Handy–Bessis bounds for the well x⁶ − x³ + 5x

A particle on the whole line has H = ½p² + V, with V = x⁶ − x³ + 5x and ħ = m = 1. Bound the lowest level, E₀.

Bounds, including derived ones, are rounded outwards (lower ones down, upper ones up). Widths come from the printed numbers.

The lowest state has no node, so μₜ = ∫xᵗψ dx are the moments of a positive measure. For a test function h, (H − E)h = R with
  R = −0.5h″ + (x⁶ − x³ + 5x − E)h.
At E = E₀, ∫Rψ dx = 0. Taking h = xᵗ gives
  μₜ₊₆ − μₜ₊₃ + 5μₜ₊₁ − Eμₜ − 0.5t(t − 1)μₜ₋₂ = 0
With μ₀ = 1, in terms of E, μ₁, μ₂, μ₃, μ₄ and μ₅,
  μ₆ = E − 5μ₁ + μ₃
  μ₇ = Eμ₁ − 5μ₂ + μ₄
  μ₈ = 1 + Eμ₂ − 5μ₃ + μ₅
  μ₉ = E − 2μ₁ + μ₃ + Eμ₃ − 5μ₄

Their Hankel matrix must be positive. For instance,
  μ₄μ₆ − μ₅² = Eμ₄ − 5μ₁μ₄ + μ₃μ₄ − μ₅² ≥ 0
  μ₆μ₈ − μ₇² = E − 5μ₁ + E²μ₂ + μ₃ − 5Eμ₃ + Eμ₅ − E²μ₁² + 5Eμ₁μ₂ + 25μ₁μ₃ − 2Eμ₁μ₄ − 5μ₁μ₅ − 25μ₂² + Eμ₂μ₃ + 10μ₂μ₄ − 5μ₃² + μ₃μ₅ − μ₄² ≥ 0
Where that fails, some h has R > 0, which the integral above forbids at E₀. At E = −2.5,
  h = x⁴ + 3x³ − 3x + 3
  h″ = 12x² + 18x
  R = x¹⁰ + 3x⁹ − 4x⁷ + 5x⁵ + 20.5x⁴ + 4.5x³ − 21x² − 1.5x + 7.5
R is positive, with minimum 0.098 at x ≈ −0.864. As h > 0 too, the local energy E + R/h exceeds E, and E₀ > −2.5 (Barta).
At E = −0.8,
  h = x⁸ + x⁷ − 5x⁶ − x⁵ + 11x⁴ − 5.3x³ − 5x² + 11.7x − 4.7
  h″ = 56x⁶ + 42x⁵ − 150x⁴ − 20x³ + 132x² − 31.8x − 10
  R = x¹⁴ + x¹³ − 5x¹² − 2x¹¹ + 10x¹⁰ + 4.7x⁹ + 1.8x⁸ − 23.5x⁷ − 36.4x⁶ + 38.2x⁵ + 45.6x⁴ − 14.54x³ − 11.5x² + 1.76x + 1.24
R is positive, with minimum 0.26 at x ≈ −1.14. Here h changes sign at x ≈ −1.57 and 0.524. Kept only where h < 0, so that hR < 0, the test function is a trial state of energy below E, so E₀ < −0.8.
The table has the best bounds found as more moments are used, each with an exactly checked h. Diagonalization guides the search for E. The interval's width is relative to the first excitation energy, E₁ − E₀ ≈ 3.58.

moments up to | matrix size | E₀ | width | seconds
x⁶ | 4 | ≥ −3.3 | — | 0.01
x⁸ | 5 | ≥ −3.3 | — | 0.02
x¹⁰ | 6 | ≥ −2.1 | — | 0.03
x¹² | 7 | [−1.6, 0.8] | 0.67 | 0.03
x¹⁴ | 8 | [−1.52, −0.87] | 0.18 | 0.05
x¹⁶ | 9 | [−1.18, −0.87] | 0.087 | 0.04
x²⁰ | 11 | [−1.116, −1.073] | 0.012 | 0.06
x²⁴ | 13 | [−1.0870, −1.0803] | 0.0019 | 0.08
x²⁸ | 15 | [−1.08461, −1.0836] | 2.8×10⁻⁴ | 0.2
x³² | 17 | [−1.08439, −1.084258] | 3.7×10⁻⁵ | 0.2
x⁴⁰ | 21 | [−1.0842904, −1.0842880] | 6.7×10⁻⁷ | 0.4

Any positive factor may multiply both the measure and the test function, which changes the recursion. With moments up to x¹⁶, and factors scaled to the diagonalized state's size:

factor | E₀ | width
exp(−0.2x²) | [−1.20, −0.97] | 0.064
exp(−0.5x²) | [−1.19, −1.046] | 0.040
exp(−x²) | [−1.131, −1.034] | 0.027
exp(−0.1x⁴) | [−1.114, −1.042] | 0.020
exp(−0.2x⁴) | [−1.0870, −1.074] | 0.0036
exp(−0.6x⁴) | ≤ −1.045 | —

With the factor exp(−0.2x⁴),
  R = −0.5h″ + 0.8x³h′ + (0.68x⁶ − x³ + 1.2x² + 5x − E)h
  0.68μₜ₊₆ − μₜ₊₃ + 0.4(2t + 3)μₜ₊₂ + 5μₜ₊₁ − Eμₜ − 0.5t(t − 1)μₜ₋₂ = 0
At E = −2,
  h = x⁴ + 4x³ − 8x + 7
  h′ = 4x³ + 12x² − 8
  h″ = 12x² + 24x
  R = 0.68x¹⁰ + 2.72x⁹ − 6.44x⁷ + 5.16x⁶ + 19.4x⁵ + 30x⁴ − 15x³ − 37.6x² + 7x + 14
R is positive, with minimum 0.34 at x ≈ −0.785. Also h > 0, so E₀ > −2.
At E = −1.066,
  h = x⁸ + 0.6x⁷ − 7x⁶ + 18.9x⁴ − 13.5x³ − 15.2x² + 29.6x − 14.1
  h′ = 8x⁷ + 4.2x⁶ − 42x⁵ + 75.6x³ − 40.5x² − 30.4x + 29.6
  h″ = 56x⁶ + 25.2x⁵ − 210x⁴ + 226.8x² − 81x − 30.4
  R = 0.68x¹⁴ + 0.408x¹³ − 4.76x¹² − x¹¹ + 19.852x¹⁰ + 6.9x⁹ − 48.27x⁸ − 33.1324x⁷ + 51.61x⁶ + 48.5x⁵ − 14.5126x⁴ − 17.091x³ + 1.4768x² + 1.5536x + 0.1694
R is positive, with minimum 0.014 at x ≈ −0.171. Here h changes sign at x ≈ −1.89 and 0.939, so E₀ < −1.066.

moments up to | E₀ with this factor | width | seconds
x⁶ | ≥ −2.6 | — | 0.03
x⁸ | [−2.5, 4.4] | 1.9 | 0.03
x¹⁰ | [−1.7, −0.004] | 0.47 | 0.03
x¹² | [−1.19, −0.70] | 0.14 | 0.03
x¹⁴ | [−1.16, −1.071] | 0.025 | 0.04
x¹⁶ | [−1.0870, −1.074] | 0.0036 | 0.05
x²⁰ | [−1.0850, −1.0831] | 5.3×10⁻⁴ | 0.08
x²⁴ | [−1.084320, −1.08417] | 4.2×10⁻⁵ | 0.1
x²⁸ | [−1.0842919, −1.084283] | 2.5×10⁻⁶ | 0.2
x³² | [−1.08428967, −1.0842888] | 2.4×10⁻⁷ | 0.2

Perturbation theory about the oscillator 2x², whose lowest state is exp(−x²), multiplies that state by 1 + h₁ + h₂ + …, with
  h₁ = (−432x + 51x² + 32x³ − 30x⁴ − 16x⁶)/192
  h₂ = (−181440x + 6382845x² − 635040x³ − 552825x⁴ + 1134336x⁵ + 137060x⁶ + 370560x⁷ + 70140x⁸ − 35840x⁹ + 49728x¹⁰ + 8960x¹²)/2580480
Its partial sums, of the terms as rounded, compare with the best bounds on E₀ as follows.

order | energy term | sum | (sum − nearer bound)/(E₁ − E₀)
0 and 1 | 47/64 ≈ 0.734 | 0.734 | 0.51
2 | −20263/8192 ≈ −2.474 | −1.740 | −0.18
3 | ≈ 1.583 | −0.157 | 0.26
4 | ≈ −17.123 | −17.280 | −4.5
5 | ≈ 293.912 | 276.632 | 78

Let E* be the lowest level for V = x⁶ − x³ + 2.5x. With test functions exp(−0.2x⁴) h,
  R = −0.5h″ + 0.8x³h′ + (0.68x⁶ − x³ + 1.2x² + 2.5x − E)h
  0.68μₜ₊₆ − μₜ₊₃ + 0.4(2t + 3)μₜ₊₂ + 2.5μₜ₊₁ − Eμₜ − 0.5t(t − 1)μₜ₋₂ = 0
  μ₆ = (50E − 125μ₁ − 60μ₂ + 50μ₃)/34
  μ₇ = (50Eμ₁ − 125μ₂ − 100μ₃ + 50μ₄)/34
  μ₈ = (50 + 50Eμ₂ − 125μ₃ − 140μ₄ + 50μ₅)/34
At E = 0.1,
  h = x⁶ − 4x⁵ − x⁴ + 20x³ − 10x² − 27x + 30.3
  h′ = 6x⁵ − 20x⁴ − 4x³ + 60x² − 20x − 27
  h″ = 30x⁴ − 80x³ − 12x² + 120x − 20
  R = 0.68x¹² − 2.72x¹¹ − 0.68x¹⁰ + 12.6x⁹ + 3.2x⁸ − 35.66x⁷ − 13.896x⁶ + 79.9x⁵ + 34.1x⁴ − 71.3x³ − 24.14x² + 18.45x + 6.97
R is positive, with minimum 0.21 at x ≈ −0.454. Also h > 0, so E* > 0.1.
At E = 0.6,
  h = x⁶ + 4x⁵ − 11x³ + 5x² + 15x − 9
  h′ = 6x⁵ + 20x⁴ − 33x² + 10x + 15
  h″ = 30x⁴ + 80x³ − 66x + 10
  R = 0.68x¹² + 2.72x¹¹ − 8.48x⁹ + 5.4x⁸ + 33.5x⁷ + 14.28x⁶ − 47x⁵ − 43.5x⁴ + 18.1x³ + 23.7x² + 1.5x + 0.4
R is positive, with minimum 0.38 at x ≈ −0.0330. Here h changes sign at x ≈ −1.62 and 0.618, so E* < 0.6.
Moments up to x³² put E* in [0.26588900, 0.2658904], and E* − E₀ in [1.35017780, 1.35018007].